The equation of state of the site-dependent Hubbard model on the chain of linked pentagons

Spin-½ electrons move on an infinite one-dimensional lattice with sites A, B, C, D and E in each cell. Each cell's bonds, with the far end's cell offset in brackets, are of four types:
  α (in pentagons): A–B, C–D, with t = 1
  β (in pentagons): A–E, D–E, with t = 1
  γ (in pentagons): B–C, with t = 1
  δ (links): D–A(1), with t = 0.5
Coordination numbers are 3 for A and D, and 2 for B, C and E.

  H = −Σ_bonds t T_ij + Σ_sites U d_i,

with T_ij = Σ_σ (c†_iσ c_jσ + h.c.), n_i = n_i↑ + n_i↓ and d_i = n_i↑ n_i↓. Here U = 4 on A and D; U = 0 on B, C and E. Let e(n) be the ground-state energy per site at n electrons per site. What do bounds on it prove about the chemical potential, the charge gap at n = 3/5 and phase separation?

Bounds are rounded outwards (lower ones down, upper ones up), and a tiny safety margin can shift even round values. Percentages come from the printed numbers.

Lower bounds come from Anderson's argument. In a symmetry-averaged state equivalent terms have equal means, so one cell of H − μ Σ n_i has the same mean as any cluster operator h with the same total coefficient for each type of term. That mean is at least the lowest level of h over all particle numbers, or the sum of these if several clusters share h. The equivalent sites are A ~ D and B ~ C. The coefficients are optimized on the sites A0 B0 C0 E0 (I) and C0 D0 E0 A1 (II), and then on D0 A1 B1 C1 D1 E1 A2, in 0.8 s a point. Sites are named by position, so B1 is site B of cell 1. Upper bounds are from matrix-product states of bond dimension up to 56. The gap between the two is given relative to the energy that the upper bound gains over uncorrelated sites, filled at random so as to minimize just the on-site terms.

At n = 3/5, with sites numbered from 1 as listed, the coefficients on four sites, at μ = −0.72, round to
  h on I = −1.45 T_12 − 1.47 T_14 − T_23 + 4.71 d_1 + 1.11 n_1 + 1.14 n_2 + 0.3 n_3 + 0.72 n_4.
  h on II = −0.55 T_12 − 0.53 T_23 − 0.5 T_24 + 2.72 d_2 + 0.57 d_4 + 0.41 n_2 − 0.08 n_4.
With 0, 1, 2, … electrons the lowest levels are about 0.00, −1.23, −2.127, −2.128, −2.088, −0.63, 0.83, 4.66, 11.25 on I; 0.00, −0.75, −1.275, −1.277, −1.277, −1.277, −0.95, 0.56, 3.95 on II. The proved minima give e ≥ [−2.1285 − 1.2769 − 0.72 × 3]/5 ≥ −1.1131. A separate certificate, not shown, has less rounded coefficients, and its own minima over all particle numbers give −1.1128.

The table's other lower bounds, including all those on 7 sites, come from separate certificates that are not shown. Unless stated otherwise, what follows uses the better lower bound in each row. Each certificate holds at every density, as a line of slope μ below e(n).
n | lower bound, 4 sites | lower bound, 7 sites | upper bound | uncorrelated sites | gap | the better bound's line
1/5 | −0.4441 | −0.4345 | −0.4227 | 0 | 2.8% | −0.0219 − 2.063n
2/5 | −0.8416 | −0.7873 | −0.7807 | 0 | 0.85% | −0.3589 − 1.071n
3/5 | −1.1128 | −0.9258 | −0.9070 | 0 | 2.1% | −0.5454 − 0.634n
4/5 | −1.2341 | −1.0464 | −1.0234 | 0 | 2.2% | −0.632 − 0.518n
1 | −1.2465 | −1.1112 | −1.0801 | 0 | 2.9% | −1.1402 + 0.029n
6/5 | −1.1074 | −1.0381 | −1.0332 | 0 | 0.47% | −2.3977 + 1.133n
7/5 | −0.8387 | −0.6910 | −0.6639 | 0 | 4.1% | −3.4392 + 1.963n
8/5 | −0.3078 | −0.2361 | −0.2334 | 0 | 1.2% | −6.2393 + 3.752n
9/5 | 0.5735 | 0.6071 | 0.6123 | 0.8000 | 2.8% | −8.1121 + 4.844n
Exactly, e(0) = 0 and e(2) = 1.6.

Since e is convex, its slopes on either side of n lie between those of any chords to a lower and a higher density. The best chords give:
  n = 1/5: μ ≥ (−0.4345 − 0)/0.2 ≥ −2.18 and μ ≤ (−0.7807 + 0.4345)/0.2 ≤ −1.73
  n = 2/5: μ ≥ (−0.7873 + 0.4227)/0.2 ≥ −1.83 and μ ≤ (−0.9070 + 0.7873)/0.2 ≤ −0.59
  n = 3/5: μ ≥ (−0.9258 + 0.7807)/0.2 ≥ −0.73 and μ ≤ (−1.0234 + 0.9258)/0.2 ≤ −0.48
  n = 4/5: μ ≥ (−1.0464 + 0.7807)/0.4 ≥ −0.67 and μ ≤ (−1.0801 + 1.0464)/0.2 ≤ −0.16
  n = 1: μ ≥ (−1.1112 + 1.0234)/0.2 ≥ −0.44 and μ ≤ (−1.0332 + 1.1112)/0.2 ≤ 0.39
  n = 6/5: μ ≥ (−1.0381 + 1.0801)/0.2 ≥ 0.21 and μ ≤ (−0.6639 + 1.0381)/0.2 ≤ 1.88
  n = 7/5: μ ≥ (−0.6910 + 1.0332)/0.2 ≥ 1.71 and μ ≤ (−0.2334 + 0.6910)/0.2 ≤ 2.29
  n = 8/5: μ ≥ (−0.2361 + 0.6639)/0.2 ≥ 2.13 and μ ≤ (0.6123 + 0.2361)/0.2 ≤ 4.25
  n = 9/5: μ ≥ (0.6071 + 0.2334)/0.2 ≥ 4.20 and μ ≤ (1.6 − 0.6071)/0.2 ≤ 4.97
The charge gap at n = 3/5, the jump of the slope, is at most −0.48 + 0.73 = 0.25. Chords cannot show that it is positive.

If two densities coexist, e is linear between them. That rules out these pairs, and any that enclose them:
  0 and 2/5: mixed with weights 1/2 and 1/2, they have energy at least −0.3937, but e(1/5) ≤ −0.4227;
  1/5 and 3/5: mixed with weights 1/2 and 1/2, they have energy at least −0.6802, but e(2/5) ≤ −0.7807;
  3/5 and 1: mixed with weights 1/2 and 1/2, they have energy at least −1.0185, but e(4/5) ≤ −1.0234;
  4/5 and 6/5: mixed with weights 1/2 and 1/2, they have energy at least −1.0423, but e(1) ≤ −1.0801;
  1 and 7/5: mixed with weights 1/2 and 1/2, they have energy at least −0.9011, but e(6/5) ≤ −1.0332;
  6/5 and 8/5: mixed with weights 1/2 and 1/2, they have energy at least −0.6371, but e(7/5) ≤ −0.6639;
  7/5 and 9/5: mixed with weights 1/2 and 1/2, they have energy at least −0.0420, but e(8/5) ≤ −0.2334;
  8/5 and 2: mixed with weights 1/2 and 1/2, they have energy at least 0.6819, but e(9/5) ≤ 0.6123.

At a given μ the density minimizes e − μn. A line a + sn and a trial value Φ of e − μn then require a + (s − μ)n ≤ Φ.
  At μ = −0.5 the state with n = 4/5 reaches −0.6234, so n ≥ (−0.6234 + 0.5454)/(−0.634 + 0.5) ≥ 0.58 and n ≤ (−0.6234 + 1.1402)/(0.029 + 0.5) ≤ 0.98.
  At μ = 0.5 the state with n = 6/5 reaches −1.6332, so n ≥ (−1.6332 + 1.1402)/(0.029 − 0.5) ≥ 1.04 and n ≤ (−1.6332 + 2.3977)/(1.133 − 0.5) ≤ 1.21.
  At μ = 2 the state with n = 7/5 reaches −3.4639, so n ≥ (−3.4639 + 2.3977)/(1.133 − 2) ≥ 1.22 and n ≤ (−3.4639 + 6.2393)/(3.752 − 2) ≤ 1.59.
  At μ = 3.5 the state with n = 8/5 reaches −5.8334, so n ≥ (−5.8334 + 3.4392)/(1.963 − 3.5) ≥ 1.55 and n ≤ (−5.8334 + 6.2393)/(3.752 − 3.5) ≤ 1.62.